Traces of powers of H for an Ising model with transverse fields on some sites on two triangles that share a side

Each site has a spin ½ with Pauli matrices X, Y, Z, and a string is a product of these. From symmetries and four moments of the spectrum, bound the lowest eigenvalue E₀ of
  (a) H = −2Z₁Z₂ − 2Z₁Z₃ − Z₂Z₃ − 2Z₂Z₄ − 2Z₃Z₄ − 3X₃
  (b) H = −Z₁Z₂ − Z₁Z₃ − 4Z₂Z₃ − Z₂Z₄ − Z₃Z₄ − 2X₃

Bounds are rounded outwards (lower ones down, upper ones up). Percentages come from the rounded numbers as printed.

(a) Let τ be the trace divided by 16, which picks out the constant term. Then τ(H) = 0 and τ(H²) = 4 + 4 + 1 + 4 + 4 + 9 = 26. The commuting pairs give
  2(−2Z₁Z₂)(−2Z₁Z₃) = 8Z₂Z₃
  2(−2Z₁Z₂)(−Z₂Z₃) = 4Z₁Z₃
  2(−2Z₁Z₂)(−2Z₂Z₄) = 8Z₁Z₄
  2(−2Z₁Z₂)(−2Z₃Z₄) = 8Z₁Z₂Z₃Z₄
  2(−2Z₁Z₂)(−3X₃) = 12Z₁Z₂X₃
  2(−2Z₁Z₃)(−Z₂Z₃) = 4Z₁Z₂
  2(−2Z₁Z₃)(−2Z₂Z₄) = 8Z₁Z₂Z₃Z₄
  2(−2Z₁Z₃)(−2Z₃Z₄) = 8Z₁Z₄
  2(−Z₂Z₃)(−2Z₂Z₄) = 4Z₃Z₄
  2(−Z₂Z₃)(−2Z₃Z₄) = 4Z₂Z₄
  2(−2Z₂Z₄)(−2Z₃Z₄) = 8Z₂Z₃
  2(−2Z₂Z₄)(−3X₃) = 12Z₂X₃Z₄
so H² = 26 + 16Z₂Z₃ + 4Z₁Z₃ + 16Z₁Z₄ + 16Z₁Z₂Z₃Z₄ + 12Z₁Z₂X₃ + 4Z₁Z₂ + 4Z₃Z₄ + 4Z₂Z₄ + 12Z₂X₃Z₄. Pairing equal strings, τ(H³) = −2·4 − 2·4 − 16 − 2·4 − 2·4 = −48 and τ(H⁴) = 26² + 16² + 4² + 16² + 16² + 12² + 4² + 4² + 4² + 12² = 1796.

By Samuelson's inequality, a value taken by a fraction w of a list is within √(variance·(1/w − 1)) of its mean. With w = 1/16, E₀ ≥ −√(26·15) = −√390 ≥ −19.7485. But Z₁ and X₁X₂X₃X₄ commute with H and anticommute with each other, so every level is at least double. Then w = 1/8 and E₀ ≥ −√182 ≥ −13.4908.

The same inequality holds for the spectrum of (H − 5/2)². For (H − a)², the mean is τ(H²) + a² and the variance is τ(H⁴) − τ(H²)² − 4aτ(H³) + 4a²τ(H²). Here the mean is 26 + 25/4 = 129/4 and the variance is 1796 − 676 + 480 + 650 = 2250. So (E₀ − 5/2)² ≤ 129/4 + √(2250·7) = 129/4 + 15√70, and E₀ ≥ −10.0599.

The best mixed state proportional to (H − b)² has as its energy the lower root of τ(H²)x² − τ(H³)x − τ(H²)². From 26x² + 48x − 676 = 0, E₀ ≤ −6.1049. To do better, take these blocks side by side (unnormalized, with Z = 1 on ↑):
  4|↑↑⟩ + |↑↓⟩ on sites 1 and 3, with ⟨Z₁⟩ = 1, ⟨X₃⟩ = 8/17, ⟨Z₃⟩ = ⟨Z₁Z₃⟩ = 15/17
  |↑↑⟩ on sites 2 and 4, with ⟨Z₂⟩ = ⟨Z₄⟩ = ⟨Z₂Z₄⟩ = 1
A term's mean is the product of its parts' means in the blocks. This gives ⟨H⟩ = −2 − 2·(15/17) − 15/17 − 2 − 2·(15/17) − 3·(8/17) = −167/17 ≤ −9.8235.

Hence −10.0599 ≤ E₀ ≤ −9.8235, a gap of 2.4% of the trial energy's depth below the spectrum's mean (at 0). Numerically (uncertified) E₀ ≈ −9.8310, so the lower bound has 97% of the slack.

(b) Here τ(H²) = 1 + 1 + 16 + 1 + 1 + 4 = 24. The commuting pairs give
  2(−Z₁Z₂)(−Z₁Z₃) = 2Z₂Z₃
  2(−Z₁Z₂)(−4Z₂Z₃) = 8Z₁Z₃
  2(−Z₁Z₂)(−Z₂Z₄) = 2Z₁Z₄
  2(−Z₁Z₂)(−Z₃Z₄) = 2Z₁Z₂Z₃Z₄
  2(−Z₁Z₂)(−2X₃) = 4Z₁Z₂X₃
  2(−Z₁Z₃)(−4Z₂Z₃) = 8Z₁Z₂
  2(−Z₁Z₃)(−Z₂Z₄) = 2Z₁Z₂Z₃Z₄
  2(−Z₁Z₃)(−Z₃Z₄) = 2Z₁Z₄
  2(−4Z₂Z₃)(−Z₂Z₄) = 8Z₃Z₄
  2(−4Z₂Z₃)(−Z₃Z₄) = 8Z₂Z₄
  2(−Z₂Z₄)(−Z₃Z₄) = 2Z₂Z₃
  2(−Z₂Z₄)(−2X₃) = 4Z₂X₃Z₄
so H² = 24 + 4Z₂Z₃ + 8Z₁Z₃ + 4Z₁Z₄ + 4Z₁Z₂Z₃Z₄ + 4Z₁Z₂X₃ + 8Z₁Z₂ + 8Z₃Z₄ + 8Z₂Z₄ + 4Z₂X₃Z₄. Pairing equal strings, τ(H³) = −8 − 8 − 4·4 − 8 − 8 = −48 and τ(H⁴) = 24² + 4² + 8² + 4² + 4² + 4² + 8² + 8² + 8² + 4² = 912.

With w = 1/16, E₀ ≥ −√(24·15) = −6√10 ≥ −18.9737. Again every level is at least double. Then w = 1/8 and E₀ ≥ −2√42 ≥ −12.9615.

The same inequality holds for the spectrum of (H − 1/2)². Here the mean is 24 + 1/4 = 97/4 and the variance is 912 − 576 + 96 + 24 = 456. So (E₀ − 1/2)² ≤ 97/4 + √(456·7) = 97/4 + 2√798, and E₀ ≥ −8.486.

From 24x² + 48x − 576 = 0, E₀ ≤ −6. To do better, take these blocks side by side:
  6|↑↑↑⟩ + |↑↑↓⟩ on sites 1, 2 and 3, with ⟨Z₂⟩ = ⟨Z₁Z₂⟩ = 1, ⟨X₃⟩ = 12/37, ⟨Z₃⟩ = ⟨Z₁Z₃⟩ = ⟨Z₂Z₃⟩ = 35/37
  |↑⟩ on site 4, with ⟨Z₄⟩ = 1
This gives ⟨H⟩ = −1 − 35/37 − 4·(35/37) − 1 − 35/37 − 2·(12/37) = −308/37 ≤ −8.3243.

Hence −8.486 ≤ E₀ ≤ −8.3243, a gap of 1.9% of the trial energy's depth below the spectrum's mean (at 0). Numerically E₀ ≈ −8.3246, so the lower bound has over 99% of the slack.